The Lipkin–Meshkov–Glick model with 10 fermions: bounds from sums of squares

Ten fermions occupy two 10-fold levels a distance 5 apart, in the multiplet of largest quasi-spin. They have the pair-scattering term −(S₊² + S₋²)/2, an exchange term 0.5 (S_x² + S_y²) and a one-body mixing −2.5 S_x. On the 11 states of S = 5, with [S_x, S_y] = iS_z,
H = −0.5 S_x² + 1.5 S_y² − 2.5 S_x + 5 S_z.
Bound the lowest eigenvalue E.

Bounds are rounded outwards (lower ones down, upper ones up). Gaps and percentages come from the printed numbers, unless stated otherwise.

A coherent state along the unit vector n has ⟨S_x²⟩ = 22.5 n_x² + 2.5, so ⟨H⟩ = −11.25 n_x² + 33.75 n_y² − 12.5 n_x + 25 n_z + 2.5. At n = (√0.5904, 0, −0.64), E ≤ −29.74. At the unrounded minimum the curvatures of ⟨H⟩/S are 5.902 and 21.27, so harmonic fluctuations would lower its −29.747 by (√21.27 − √5.902)²/4, to −30.938 (uncertified). With m the projection on the unrounded best n, the states m = 4 and 3 lie 13.6 and 25.3 above m = 5, and |⟨5|H|3⟩| ≈ 5.73. Mixing m ≥ 3 gives E ≤ −30.986, m ≥ 1 gives E ≤ −31.151 and m ≥ −3 gives E ≤ −31.185.

Berezin–Lieb. H is an integral over coherent-state projectors, which resolve the identity, of a function found by S_x → 6 n_x and S_x² → 6·6.5 n_x² − 3. So E is at least that function's minimum on the sphere. The function is −19.5 n_x² + 58.5 n_y² − 15 n_x + 30 n_z − 3. Adding 28.47 (n² − 1) and completing squares, E ≥ −3 − 28.47 − 7.5²/8.97 − 15²/28.47 ≥ −45.65.

Real squares. Adding 0.78 times the Casimir S_x² + S_y² + S_z² = 30 gives H + 23.4 = 0.28 S_x² + 2.28 S_y² + 0.78 S_z² − 2.5 S_x + 5 S_z. Completing each square, E ≥ −23.4 − 1.25²/0.28 − 2.5²/0.78 ≥ −37.00. Equality would need the sharp values S_x ≈ 4.46, S_y = 0 and S_z ≈ −3.21, against ΔS_y ΔS_z ≥ |⟨S_x⟩|/2 ≈ 2.23.

Complex squares are positive too, and bring in the commutators:
A = 0.199 S_x − 0.301 iS_y − 0.698, A†A = 0.039601 S_x² + 0.090601 S_y² − 0.277804 S_x + 0.059899 S_z + 0.487204,
B = 0.699 S_z − 1.104 iS_y + 2.3495, B†B = 1.218816 S_y² + 0.488601 S_z² − 0.771696 S_x + 3.284601 S_z + 5.52015025.
With 0.699 times the Casimir,
H + 20.97 = 0.199 S_x² + 2.199 S_y² + 0.699 S_z² − 2.5 S_x + 5 S_z = A†A/0.199 + B†B/0.699 + r S_y² − 0.698²/0.199 − 2.3495²/0.699,
where r = 2.199 − 0.301²/0.199 − 1.104²/0.699 ≈ 6.2×10⁻⁵ > 0. So E ≥ −20.97 − 0.698²/0.199 − 2.3495²/0.699 ≥ −31.32.

Diagonalization gives E ≤ −31.18583, which is about 1.44 below the best coherent state's −29.747. Gaps are shares of that 1.44. The ground state's unrounded moments give ⟨A†A/0.199⟩ ≈ 0.066, ⟨B†B/0.699⟩ ≈ 0.064 and ⟨r S_y²⟩ ≈ 7.5×10⁻⁵. The harmonic estimate is too high by 17%. The best sums of squares of polynomials of degree d in the spin give these bounds, beside the (uncertified) moments of their dual solutions. Each row has its own certificate, which isn't printed, so d = 1 can beat the rounded squares above.
d | operators | E ≥ | gap | ⟨S_x²⟩ | ⟨S_y²⟩ | ⟨S_z²⟩ | ⟨S_x⟩ | ⟨S_z⟩ | time
1 | 4 | −31.31541 | 9.0% | 14.83 | 1.11 | 14.06 | 3.51 | −3.36 | 10 ms
2 | 9 | −31.18605 | 0.015% | 15.16 | 1.21 | 13.63 | 3.55 | −3.31 | 50 ms
3 | 16 | −31.18584 | 0.00069% | 15.16 | 1.21 | 13.63 | 3.55 | −3.31 | 0.1 s
exact | – | −31.18584 | – | 15.16 | 1.21 | 13.63 | 3.55 | −3.31 | –

For other spins, with the linear terms multiplied by S/5, the energy, that scale and each method's gap are below. The row S = 5 uses the figures above, and the others unrounded ones.
S | E ≤ | scale | Berezin–Lieb | real squares | d = 1 | d = 2
5/2 | −7.39 | 0.758 | 1027% | 371% | 26% | 0.094%
5 | −31.18 | 1.44 | 1004% | 404% | 9.0% | 0.015%
10 | −128.24 | 2.77 | 1006% | 427% | 4.0% | ≤0.01%
20 | −520.38 | 5.43 | 1007% | 441% | 1.9% | ≤0.01%